Casimir inequalities for the spin-1 Heisenberg ladder with unequal diagonals

Each cell n ∈ ℤ has spins aₙ and bₙ of length 1 (ħ = 1), and

H = Σₙ [4 (aₙ·aₙ₊₁ + bₙ·bₙ₊₁) + 2 aₙ·bₙ + 8 aₙ·bₙ₊₁ + bₙ·aₙ₊₁].

Bound the ground-state energy per cell, e, in exact rationals by adding angular momenta.

Bounds and percentage ranges are rounded outwards (lower ends down, upper ends up). The gap and percentages come from the printed bounds.

Averaged over n, let x = ⟨aₙ·aₙ₊₁ + bₙ·bₙ₊₁⟩/2, y = ⟨aₙ·bₙ⟩, z = ⟨aₙ·bₙ₊₁⟩ and u = ⟨bₙ·aₙ₊₁⟩, so that e = 8x + 2y + 8z + u. A block here is two groups of spins, with one coupling inside each and one between them. The pairs in a group of total length A add up to [A(A + 1) − Σs(s + 1)]/2, and groups of lengths A ≥ B have a scalar product in [−B(A + 1), AB]. A block's lowest level, averaged over its images under the lattice's symmetries, is a linear inequality on the means, and a linear program combines these.

Single bonds give x ≥ −2, y ≥ −2, z ≥ −2 and u ≥ −2, so e ≥ −16 − 4 − 16 − 2 = −38.

Blocks of three spins:
- With a₁ + b₁ of length 0, 1 or 2, 2 b₂·(a₁ + b₁) + a₁·b₁ is at least 0 − 2 = −2, −4 − 1 = −5 or −6 + 1 = −5, so 2x + y + 2z ≥ −5 (the last optimum had −10).
- With a₁ + b₁ of length 0, 1 or 2, 2 a₂·(a₁ + b₁) + a₁·b₁ is at least 0 − 2 = −2, −4 − 1 = −5 or −6 + 1 = −5, so 2x + y + 2u ≥ −5 (was −10).
- b₂·(a₁ + b₁) ≥ −1×(2 + 1), so x + z ≥ −3 (was −4).
- b₂·(a₁ + a₃) ≥ −1×(2 + 1), so z + u ≥ −3 (was −4).
Then e = (7/4)(2x + y + 2z) + (1/4)(2x + y + 2u) + 4(x + z) + (1/2)(z + u) ≥ −35/4 − 5/4 − 12 − 3/2 = −47/2 = −23.5. An optimal point is x = −3/2, y = 1, z = −3/2, u = −3/2.

Blocks of four spins:
- b₂·(a₁ + b₁ + a₃) ≥ −1×(3 + 1), so x + z + u ≥ −4 (was −9/2).
Then e = 2(2x + y + 2z) + 3(x + z) + (x + z + u) ≥ −10 − 9 − 4 = −23. An optimal point is x = −1, y = 1, z = −2, u = −1. Such blocks of five or six gain nothing in x, y, z and u alone.

All two-group blocks of up to six among seven consecutive spins (ordered a₁, b₁, a₂, …), with 9 unknowns, stay at −23.

From above, take products of blocks in which two groups at full length are coupled to their least total spin. The projection theorem gives the moments, and a bond between blocks has their product. Periods of 1, 2, 3 and 4 cells were searched.
- Single spins, repeated every two cells: point a₁, b₁ up and a₂, b₂ down. Then x = −1, y = 1, z = −1 and u = −1, so e ≤ −15.
- Pairs, repeated every cell: couple a₁ with b₂ to a singlet, so that ⟨a₁·b₂⟩ = −2. Then x = 0, y = 0, z = −2 and u = 0, so e ≤ −16.
- Up to four spins, repeated every two cells: couple a₁ + b₃ (spin 2) with a₂ + b₂ (spin 2) to a singlet, so that, for example, ⟨a₁·a₂⟩ = −3/2. Then x = (−2×3/2 + 2×0)/4 = −3/4, y = (0 + 1)/2 = 1/2, z = −3/2 and u = 0, so e ≤ −17.

Numerically, locally translation-invariant density matrices on 7 spins certify e ≥ −20.408 (0.8 s for the best cluster tried), and a matrix-product state of bond dimension 32 certifies e ≤ −19.812 (2 s). The gap between the rational bounds −23 and −17 is 6.00, about 30% of |e| ≈ 19.812. By the numerical bounds, the rational lower bound's own error is 43 to 54% of that gap.

The matrix-product state has x = −1.0051, y = 0.8427, z = −1.6021 and u = −0.6403 (uncertified). Its excess over −23 is the sum of each inequality's slack times its multiplier:

inequality | slack | multiplier | product
2x + y + 2z ≥ −5 | 0.6283 | 2 | 1.2566
x + z ≥ −3 | 0.3928 | 3 | 1.1784
x + z + u ≥ −4 | 0.7525 | 1 | 0.7525

These products, from the rounded means, add up to 3.1875.

With coupling J on the u bonds, e = 8x + 2y + 8z + Ju. Other blocks then matter too:
- With a₂ + b₂ of length 0, 1 or 2, (a₂ + b₂)·(a₁ + b₁ + b₃) + 2 a₂·b₂ is at least 0 − 4 = −4, −4 − 2 = −6 or −8 + 2 = −6, so 3x + 2y + 2z + u ≥ −6.
- With a₂ + b₂ of length 0, 1 or 2, 2 (a₂ + b₂)·(a₁ + b₁ + a₃ + b₃) + 5 a₂·b₂ is at least 0 − 10 = −10, −10 − 5 = −15 or −20 + 5 = −15, so 8x + 5y + 4z + 4u ≥ −15.

J | optimal x, y, z, u | e ≥
0 to 8 | −1, 1, −2, −1 | −22 − J
8 to 32 | −1, 1, −1, −2 | −14 − 2J